Weighted clusters for the spin-1/2 Heisenberg model on a bond-depleted face-centred cubic lattice, J = (1, 1, 1)

Spins 1/2 sit on an infinite face-centred cubic lattice with 1/3 of its bonds removed. Its 3D cell has four sites (A, B1, B2, C), and B1(−1,0,0) is B1 shifted by (−1,0,0) cells. Each cell's 16 bonds form three symmetry classes:
class 1, J₁ = 1: A–B1, A–B1(−1,0,0), A–B1(0,0,1), A–B1(0,−1,1), A–B2, A–B2(0,1,0), A–B2(0,0,1), A–B2(1,0,1) (making a connected net)
class 2, J₂ = 1: A–C, A–C(−1,0,0), A–C(0,−1,0), A–C(−1,−1,0) (making sheets)
class 3, J₃ = 1: B1–B2, B1–B2(1,0,0), B1–B2(0,1,0), B1–B2(1,1,0) (making sheets)
H = Σ J Sᵢ·Sⱼ counts each bond once, with ħ = 1. Bound the ground-state energy per site, e.

Bounds are rounded outwards (lower ones down, upper ones up), and a tiny safety margin can shift even round values. Gaps and percentages come from the printed numbers.

Let c₁, c₂, c₃ be the means of ⟨S·S⟩ over each class. Then e = 2c₁ + c₂ + c₃. Adding angular momenta shows 4c₂ ≥ −3/2 on a four-arm star (A, C, C(−1,0,0), C(0,−1,0), C(−1,−1,0)) and 2c₁ + c₃ ≥ −3/4 on a triangle (A, B1, B2). Multiplying by 0.25 and 1 and summing gives e ≥ −1.1250.

Any state bounds e from above. These repeat a unit along the given cell vectors, perhaps with commuting or disjoint gates on top, so that interval arithmetic can evaluate them on the infinite lattice.
optimized unit | repeated by | e ≤
four unentangled spins | (1,0,0) (0,1,0) (0,0,1) | −0.625 + 10⁻⁶
four spins with 16 commuting gates exp(−iθSᶻSᶻ), one a bond, in local axes | (1,0,0) (0,1,0) (0,0,1) | −0.7481
one 16-site cluster | (1,0,1) (1,0,−1) (1,−2,1) | −0.6978
one 16-site cluster joined by four 4-site gates | (1,1,−1) (1,0,1) (1,−2,1) | −0.7325

For Anderson's cluster bound, spread one cell's total couplings, 8 for c₁, 4 for c₂ and 4 for c₃, over the matching terms in a cluster, to make an operator W. Averaged over its symmetry copies, ⟨W⟩ = 4e in the ground state, so e ≥ λ/4 for its lowest eigenvalue λ. The weights can be tuned, and other terms added with weights that cancel over equivalent places, since neither changes that average. These are six of 50 clusters tried with tuned weights, each the best trade-off of bound and simplicity in its size range, except V, picked as a weaker contrast:
I, a class-1 bond with four of its 16 neighbours: A, B1, B2, B2(0,1,0), C, C(0,−1,0)
II, A with six of its twelve neighbours: A, B1(−1,0,0), B2, B2(0,1,0), B1, C(−1,0,0), C(−1,−1,0)
III, a class-2 square with seven of its 22 neighbours: A, C, A(1,0,0), C(0,−1,0), B1, B1(1,0,0), B1(−1,0,0), B2, B2(1,0,0), B2(0,1,0), B2(1,1,0)
IV, A with its twelve neighbours: A, C, C(−1,0,0), C(0,−1,0), C(−1,−1,0), B1, B2, B1(−1,0,0), B1(0,0,1), B2(0,1,0), B2(0,0,1), B1(0,−1,1), B2(1,0,1)
V, C with its four neighbours and eight further sites: C, A, A(1,0,0), A(0,1,0), A(1,1,0), B1, B1(0,1,0), B1(0,0,1), B2(0,1,0), B1(1,0,1), B2(1,1,0), B2(1,0,1), B2(1,1,1)
VI, a class-2 bond with 13 of its 14 neighbours and one further site: A, C, C(−1,−1,0), A(−1,−1,0), A(1,0,0), A(0,1,0), B1, B1(0,0,1), B2(0,1,0), B2(1,0,1), C(−1,0,0), C(0,−1,0), B2, B1(−1,0,0), B2(0,0,1), B1(0,−1,1)

The table has certified lower bounds on e, with the number of free weights in brackets. The gap is from a row's best bound to the best trial state's energy, relative to that energy's magnitude, 0.7481.
cluster | sites | bonds by class | equal weights | tuned weights | added pair terms | added four-site terms | gap | seconds
I | 6 | 3+2+2 | −1.2021 | −1.1082 (1) | −1.1055 (2) | −1.0617 (3) | 42% | <0.1
II | 7 | 4+2+4 | −1.0001 | −1.0001 (3) | −1.0001 (6) | −1.0001 (25) | 34% | <0.1
III | 11 | 8+4+8 | −0.9732 | −0.9567 (3) | −0.9499 (7) | −0.9421 (28) | 26% | 1
IV | 13 | 8+4+8 | −0.8751 | none free | none free | none free | 17% | 0.3
V | 13 | 16+4+8 | −0.9913 | none free | none free | none free | 33% | 0.3
VI | 16 | 12+9+8 | −1.0476 | −0.8751 (9) | −0.8751 (25) | not run | 17% | 20
The 11 sites of III beat the 13 of V by 0.0492.

Number the sites of IV from 1 to 13. Equal weights put 1 for c₁ on 1–6, 1–7, 1–8, 1–9, 1–10, 1–11, 1–12, 1–13; 1 for c₂ on 1–2, 1–3, 1–4, 1–5; 0.5 for c₃ on 6–7, 6–10, 7–8, 8–10, 9–11, 9–13, 11–12, 12–13. For total Sᶻ = 3/2, 5/2, 7/2, 9/2, 11/2, W's lowest levels are −3.5000, −3.5000, −3.5000, −3.0000, −2.5000, and no other sector goes below the least of them. Interval Cholesky factorization proves W ≥ −3.5001, so e ≥ −0.8751.

So −0.8751 ≤ e ≤ −0.7481, which is 0.1231 to 0.2501 below the unentangled state's −0.625. Diagonalizing 20 sites with periods (2,0,1) (1,−2,1) (0,1,1) gives an uncertified −0.8079.
uncertified mean | optimum of cluster IV | best trial state | difference × coefficient in e
c₁ | −0.0807 | −0.1259 | −0.0904
c₂ | −0.3385 | −0.3005 | 0.0380
c₃ | −0.3750 | −0.1958 | 0.1792
The last column adds up to 0.1268, which differs from cluster IV's gap of 0.1270 owing to rounding.

Reusing cluster IV, without added terms, at other values of J₂ gives these bounds, beside its uncertified means:
J₂ | e ≥ | c₁ | c₂ | c₃
0.25 | −0.6709 | −0.18 | −0.21 | −0.25
0.5 | −0.7303 | −0.18 | −0.26 | −0.25
0.75 | −0.7994 | −0.17 | −0.29 | −0.25
1.25 | −0.9688 | 0.00 | −0.38 | −0.50
1.5 | −1.0626 | 0.00 | −0.38 | −0.50
2 | −1.2501 | 0.00 | −0.38 | −0.50
Used as a trial state at another J₂, the original ground state has energy e + (c₂)(J₂ − 1), which can't be below that row's bound. Since e ≤ −0.7481, J₂ = 2 gives c₂ ≥ (−1.2501 + 0.7481)/1 ≥ −0.502 and J₂ = 0.25 gives c₂ ≤ (−0.6709 + 0.7481)/(−0.75) ≤ −0.102.